Two-dimensional BeB⁸⁺ at a bond length of 0.6, odd in x: a lower bound from the local energy, built term by term

An electron moves in the xz plane around two fixed nuclei on the z axis: A, of charge 5, at z = −0.3, and B, of charge 4, at z = 0.3. The boron nucleus is A, not B. The electron's distances are a from A and b from B. E is the lowest level that is odd in x. In atomic units, without the constant Coulomb energy between A and B,
  H = −∇²/2 + V, with V = −5/a − 4/b.
A large variational calculation gives E ≈ −12.03433 (computed), and the continuum for this symmetry starts at 0. The task is to prove a lower bound without a basis set.

The configurations are |a − b| ≤ 0.6 ≤ a + b. Let c = (a² + b² − 0.36)/(2ab), the cosine of the angle between the directions to A and B. The lowest state is unique and has no nodes beyond those that its symmetry forces, so it is χ times a function of a and b, where χ = x. As ∇²χ = 0, ∇²(χf) = χΔf, where Δf = ∇²f + 2∇χ·∇f/χ. Then
  |∇a|² = 1, |∇b|² = 1, ∇a·∇b = c, Δa = 3/a, Δb = 3/b.

The local energy of φ = χ exp(−S) is
  W = Hφ/φ = V + ΔS/2 − |∇S|²/2.
For any state ψ of this form, integration by parts gives ⟨ψ|H − W|ψ⟩ = ∫|∇ψ − ψ∇φ/φ|²/2 ≥ 0, so E ≥ inf W (Barta's inequality). Here S must be finite inside the region. It may have cusps, but no kink across a line, which would add a delta function to W. W is concave in the coefficients of S, so optimizing them is a convex problem with one constraint for each configuration, and only a few constraints are active. Adding a multiple of f to S changes W at the rate Δf/2 − ∇S·∇f. It can raise the best bound by at most its coefficient times the sum of these rates, weighted by the active constraints' Lagrange multipliers. Limits are for ε → 0⁺. Where W diverges, the constraint is that its leading coefficient is not negative, and the rates are those of that coefficient. The rates use the printed coefficients. Multipliers and optimized values are only computed. The multipliers add up to 1, apart from those where W diverges, and negligible ones are left out. “Proved” means that W ≥ the bound, with its denominators cleared, was verified rigorously for all configurations by Bernstein subdivision. Proved bounds are rounded down, and the gaps and their percentages come from the bounds and E as printed.

Start with S = αa + βb, for which
  W = (3α − 10)/(2a) + (3β − 8)/(2b) − α²/2 − β²/2 − αβc.
With β = 2.67 and α = 3.34, E ≥ −18.1 is proved, which leaves a gap of 6.1 to the computed E.
At the optimum, the active constraints are:
  (1) a = 0.5, b = 1.1 (on the axis, on the side of A): W = −α²/2 − αβ − β²/2 + 3α + 15β/11 − 150/11, multiplier 1
  (2) a = 0.6 + ε, b = ε (at B): εW → 3β/2 − 4, multiplier 3.1
  (3) a = ε, b = 0.6 + ε (at A): εW → 3α/2 − 5, multiplier 2
Constraint (1) lies on a = b − 0.6, where
  W = (3β − 8)/(2b) − (α + β)²/2 + 5(3α − 10)/(2(5b − 3)).

Each new term comes from a scan of simple ones, with constants sized from the variational wave function. Every candidate in turn is added, with all the coefficients roughly optimized, and one is picked by how much of the gap it closes, with a penalty for a long Δf. The other candidates shown are sampled afterwards, favouring those that gain, but leaving out any that beat it or nearly tie. Pairs of the candidates shown are tried too, though some may be skipped. A pair is kept only if it looks clearly better than those tried that include the term picked and have no tiny coefficient. The search also tries dropping a term that it added earlier, or changing any constant in it. These tries are reported only when they are adopted.

Round 1. About 60 candidates are tried for a term γf, including these:
  f = ln(0.2 + a), Δf = 3/(a(0.2 + a)) − 1/(0.2 + a)².
  f = ln(2.6 + a − b), Δf = 3/(a(2.6 + a − b)) − 3/(b(2.6 + a − b)) + 2(c − 1)/(2.6 + a − b)².
  f = (a − b)², Δf = 16 − 6a/b − 6b/a − 4c.
  f = ab/(a + b), Δf = −3(6ab − 25a⁴ − 25a³b − 25ab³ − 25b⁴)/(25ab(a + b)³).
  f = (a − b)²/(0.3 + (a − b)²), Δf = 36(9 − 190a² + 380ab − 190b²)/(5ab(3 + 10a² − 20ab + 10b²)³).
Two more from the sample are left out, because their weighted sums of rates are unreliable.
With all the coefficients optimized again:
  f | rates at (1), (2), (3) | weighted sum | best γ | bound
  ln(0.2 + a) | −5.3, 0, 7.5 | 9.7 | no gain (meaning under about 1% of what is left to gain)
  ln(2.6 + a − b) | 0.82, −0.47, 0.75 | 0.86 | 11 | −12.7
  (a − b)² | −2.0, −1.8, −1.8 | −11 | −0.79 | −12.4
  ab/(a + b) | −2.0, 1.5, 1.5 | 5.7 | 3.1 | −13.5
  (a − b)²/(0.3 + (a − b)²) | −1.4, −1.2, −1.2 | −7.5 | −0.65 | −14.2
Keep (a − b)², so that S = αa + βb + γ(a − b)².
With γ = −0.8, β = 1.82 and α = 2.7, E ≥ −12.38 is proved, which leaves a gap of 0.35.
At the optimum, the active constraints are:
  (1) a = 0.37, b = 0.65 (on the side of A): multiplier 0.86
  (2) a = 0.786, b = 0.234 (on the side of B): multiplier 0.14

Round 2. About 55 candidates are tried for a term δf, including these:
  f = ln(2 + b), Δf = 3/(b(2 + b)) − 1/(2 + b)².
  f = 1/(a + b), Δf = −3/(a(a + b)²) − 3/(b(a + b)²) + 4(1 + c)/(a + b)³.
  f = ln(0.5 + a + b), Δf = 3/(a(0.5 + a + b)) + 3/(b(0.5 + a + b)) − 2(1 + c)/(0.5 + a + b)².
  f = a²/(1 + a²), Δf = 8/(1 + a²)³.
  f = ab/(0.3 + ab), Δf = −18(9 − 100a² − 30ab − 100b²)/(5ab(3 + 10ab)³).
  f = ln(0.2 + b²), Δf = 8/(0.2 + b²) − 4b²/(0.2 + b²)².
With all the coefficients optimized again:
  f | rates at (1), (2) | weighted sum | best δ | bound
  ln(2 + b) | −0.21, 0.87 | −0.059 | −1.2 | −12.32
  1/(a + b) | 2.7, 3.5 | 2.8 | 0.050 | −12.23
  ln(0.5 + a + b) | −0.63, −0.83 | −0.66 | −0.33 | −12.15
  a²/(1 + a²) | 0.59, −1.5 | 0.30 | 0.35 | −12.27
  ab/(0.3 + ab) | −0.93, −0.0021 | −0.80 | −0.16 | −12.30
  ln(0.2 + b²) | −1.35, 6.21 | −0.29 | −0.21 | −12.33
Keep ln(0.5 + a + b), so that S = αa + βb + γ(a − b)² + δ ln(0.5 + a + b).
With δ = −0.33, γ = −0.78, β = 2.036 and α = 2.89, E ≥ −12.158 is proved, which leaves a gap of 0.12.
At the optimum, the active constraints are:
  (1) a = 0.34, b = 0.62 (on the side of A): multiplier 0.79
  (2) a = 0.75, b = 0.2 (on the side of B): multiplier 0.12
  (3) a = 1/ε, b = 1/ε + 0.6 (far away, on the axis, on the side of A): W → −α²/2 − αβ − β²/2, multiplier 0.09

Round 3. About 50 candidates are tried for a term ηf, including these:
  f = ln(0.1 + (a − b)²), Δf = 6(a − b)/(a(0.1 + (a − b)²)) − 6(a − b)/(b(0.1 + (a − b)²)) + 4(1 − c)/(0.1 + (a − b)²) + 8(a − b)²(c − 1)/(0.1 + (a − b)²)².
  f = ln(1 + a² + b²), Δf = 4(109 + 50a² + 50b²)/(25(1 + a² + b²)²).
  f = (a − b)⁵, Δf = 15(a − b)⁴/a − 15(a − b)⁴/b + 40(1 − c)(a − b)³.
  f = (a − b)³, Δf = −9a²/b + 39a + 9b²/a − 39b − 12ac + 12bc.
  f = ln(a² + b²), Δf = 16/(a² + b²) − 4a²/(a² + b²)² − 4b²/(a² + b²)² − 8abc/(a² + b²)².
  f = ab, Δf = 3a/b + 3b/a + 2c. It makes ε²W → −2η² at a = 1/ε + 0.6, b = 1/ε, so η = 0.
  f = ln(1.1 + a − b), Δf = 3/(a(1.1 + a − b)) − 3/(b(1.1 + a − b)) + 2(c − 1)/(1.1 + a − b)².
With all the coefficients optimized again:
  f | rates at (1), (2), (3) | weighted sum | best η | bound
  ln(0.1 + (a − b)²) | −1.7, −15, 0 | −3.1 | −0.011 | −12.123
  ln(1 + a² + b²) | 1.2, −0.40, 0 | 0.9 | 0.0026 | −12.150
  (a − b)⁵ | −0.27, −1.8, 0 | −0.43 | −0.19 | −12.108
  (a − b)³ | −0.92, −4.2, 0 | −1.2 | −0.12 | −12.077
  ln(a² + b²) | 0.084, −4.0, 0 | −0.41 | no gain
  ln(1.1 + a − b) | 0.029, −3.3, 0 | −0.37 | −0.27 | −12.065
Keep ln(1.1 + a − b), so that S = αa + βb + γ(a − b)² + δ ln(0.5 + a + b) + η ln(1.1 + a − b).
With η = −0.27, δ = −0.339, γ = −0.886, β = 1.792 and α = 3.12, E ≥ −12.067 is proved, which leaves a gap of 0.033.
At the optimum, the active constraints are:
  (1) a = 0.365, b = 0.599 (on the side of A): multiplier 0.61
  (2) a = 0.673, b = 0.28 (on the side of B): multiplier 0.24
  (3) a = 1/ε, b = 1/ε + 0.6 (far away, on the axis, on the side of A): W → −α²/2 − αβ − β²/2, multiplier 0.09
  (4) a = 0.18, b = 0.78 (on the axis, on the side of A): multiplier 0.06

Round 4. About 50 candidates are tried for a term ζf, including these:
  f = ln(1 + b²), Δf = 8/(1 + b²) − 4b²/(1 + b²)².
  f = (a − b)⁴, Δf = 12(a − b)³/a − 12(a − b)³/b + 24(1 − c)(a − b)².
  f = (a − b)²/(0.1 + (a − b)²), Δf = 4(9 − 370a² + 740ab − 370b²)/(5ab(1 + 10a² − 20ab + 10b²)³).
  f = a²/(1 + a²).
  f = (a − b)⁵.
  f = (a − b)³.
With all the coefficients optimized again:
  f | rates at (1), (2), (3), (4) | weighted sum | best ζ | bound
  ln(1 + b²) | 0.47, 1.8, 0, −2.3 | 0.58 | 0.0029 | −12.064
  (a − b)⁴ | 0.431, 0.308, 0, −5.54 | 0.0044 | no gain
  (a − b)²/(0.1 + (a − b)²) | −3.5, −5.9, 0, −3.6 | −3.8 | −0.0026 | −12.057
  a²/(1 + a²) | 0.80, −0.68, 0, 2.1 | 0.45 | 0.0047 | −12.064
  (a − b)⁵ | −0.17, 0.32, 0, 4.2 | 0.23 | 0.085 | −12.050
  (a − b)³ | −0.89, −0.056, 0, 6.9 | −0.14 | −0.044 | −12.061
Keep (a − b)⁵, so that S = αa + βb + γ(a − b)² + δ ln(0.5 + a + b) + η ln(1.1 + a − b) + ζ(a − b)⁵.
With ζ = 0.08, η = −0.367, δ = −0.34, γ = −0.929, β = 1.6982 and α = 3.211, E ≥ −12.0502 is proved, which leaves a gap of 0.016.
At the optimum, the active constraints are:
  (1) a = 0.367, b = 0.591 (on the side of A): multiplier 0.6
  (2) a = 0.62, b = 0.35 (on the side of B): multiplier 0.2
  (3) a = 1/ε, b = 1/ε + 0.6 (far away, on the axis, on the side of A): W → −α²/2 − αβ − β²/2, multiplier 0.09
  (4) a = 0.18, b = 0.78 (on the axis, on the side of A): multiplier 0.06
  (5) a = 0.78, b = 0.18 (on the axis, on the side of B): multiplier 0.05
Constraint (5) lies on a = 0.6 + b, where
  W = (6375β − 7650γ − 4131ζ − 3750η − 17000)/(4250b) + 3δ/(2b(1.1 + 2b)) + 15δ/(2(1.1 + 2b)(3 + 5b)) − 2δ/(1.1 + 2b)² + (6375α + 7650γ + 4131ζ + 3750η − 21250)/(850(3 + 5b)) − (α + β + 2δ/(1.1 + 2b))²/2.

Round 5. About 45 candidates are tried for a term κf, including these:
  f = ln(1 + ab), Δf = 3a/(b(1 + ab)) + 3b/(a(1 + ab)) + 2c/(1 + ab) − a²/(1 + ab)² − b²/(1 + ab)² − 2abc/(1 + ab)².
  f = a/(0.5 + b), Δf = 3/(a(0.5 + b)) − 3a/(b(0.5 + b)²) − 2c/(0.5 + b)² + 2a/(0.5 + b)³.
  f = ln(1 + a² + b²).
  f = a²/(1 + a²).
  f = (a − b)⁶, Δf = 18(a − b)⁵/a − 18(a − b)⁵/b + 60(1 − c)(a − b)⁴.
With all the coefficients optimized again:
  f | rates at (1), (2), (3), (4), (5) | weighted sum | best κ | bound
  ln(1 + ab) | 0.43, 0.56, 0, 2.8, 2.8 | 0.68 | 0.0036 | −12.0480
  a/(0.5 + b) | 0.61, −1.2, 0, 2.8, −10 | −0.21 | no gain
  ln(1 + a² + b²) | 1.3, 0.90, 0, −1.0, −1.0 | 0.85 | 0.0028 | −12.0476
  a²/(1 + a²) | 0.80, −0.41, 0, 2.1, −1.7 | 0.44 | 0.0047 | −12.0485
  (a − b)⁶ | 0.052, 0.090, 0, −3.0, −3.0 | −0.28 | −0.034 | −12.0450
Keep (a − b)⁶, so that S = αa + βb + γ(a − b)² + δ ln(0.5 + a + b) + η ln(1.1 + a − b) + ζ(a − b)⁵ + κ(a − b)⁶.
With κ = −0.034, ζ = 0.12, η = −0.4254, δ = −0.34, γ = −0.951, β = 1.648 and α = 3.26, E ≥ −12.0454 is proved, which leaves a gap of 0.011.
At the optimum, the active constraints are:
  (1) a = 0.31, b = 0.65 (on the side of A): multiplier 0.44
  (2) a = 0.606, b = 0.355 (on the side of B): multiplier 0.43
  (3) a = 1/ε, b = 1/ε + 0.6 (far away, on the axis, on the side of A): W → −α²/2 − αβ − β²/2, multiplier 0.09
  (4) a = 0.18, b = 0.78 (on the axis, on the side of A): multiplier 0.03
  (5) a = 0.8, b = 0.2 (on the axis, on the side of B): multiplier 0.01

Round 6. About 45 candidates are tried for a term νf, including these:
  f = ab. It makes ε²W → −2ν² at a = 1/ε + 0.6, b = 1/ε, so ν = 0.
  f = (a − b)²/(0.3 + (a − b)²).
  f = ln(1 + ab).
  f = ln(0.3 + (a − b)²), Δf = 6(a − b)/(a(0.3 + (a − b)²)) − 6(a − b)/(b(0.3 + (a − b)²)) + 4(1 − c)/(0.3 + (a − b)²) + 8(a − b)²(c − 1)/(0.3 + (a − b)²)².
  f = (a − b)⁴.
  f = b/(0.5 + a), Δf = 3/(b(0.5 + a)) − 3b/(a(0.5 + a)²) − 2c/(0.5 + a)² + 2b/(0.5 + a)³.
  f = a/(0.5 + b).
With all the coefficients optimized again:
  f | rates at (1), (2), (3), (4), (5) | weighted sum | best ν | bound
  (a − b)²/(0.3 + (a − b)²) | −1.9, −1.1, 0, −5.3, −4.6 | −1.5 | −0.0037 | −12.0400
  ln(1 + ab) | 0.68, 0.57, 0, 2.8, 2.1 | 0.65 | 0.0035 | −12.0431
  ln(0.3 + (a − b)²) | −1.1, 0.032, 0, −12, −10 | −0.93 | −0.0065 | −12.0396
  (a − b)⁴ | 0.62, 0.41, 0, −5.5, −4.9 | 0.24 | 0.032 | −12.0391
  b/(0.5 + a) | −0.859, 1.34, 0, −9.95, 2.15 | −0.079 | no gain
  a/(0.5 + b) | 1.00, −1.07, 0, 2.79, −8.37 | −0.020 | no gain
Keep (a − b)⁴, so that S = αa + βb + γ(a − b)² + δ ln(0.5 + a + b) + η ln(1.1 + a − b) + ζ(a − b)⁵ + κ(a − b)⁶ + ν(a − b)⁴.
With ν = 0.032, κ = −0.083, ζ = 0.1, η = −0.3986, δ = −0.341, γ = −0.9423, β = 1.6719 and α = 3.23507, E ≥ −12.0392 is proved, which leaves a gap of 0.0049.

In all, S = 3.23507a + 1.6719b − 0.9423(a − b)² − 0.341 ln(0.5 + a + b) − 0.3986 ln(1.1 + a − b) + 0.1(a − b)⁵ − 0.083(a − b)⁶ + 0.032(a − b)⁴
gives E ≥ −12.0392. The gap is 0.080% of the first one, and 0.040% of the binding energy. Optimized, all the terms give −12.0391, and leaving out one that was added earlier would give:
  without (a − b)²: −12.32
  without ln(0.5 + a + b): −12.25
  without ln(1.1 + a − b): −12.085
  without (a − b)⁵: −12.0506
  without (a − b)⁶: −12.0487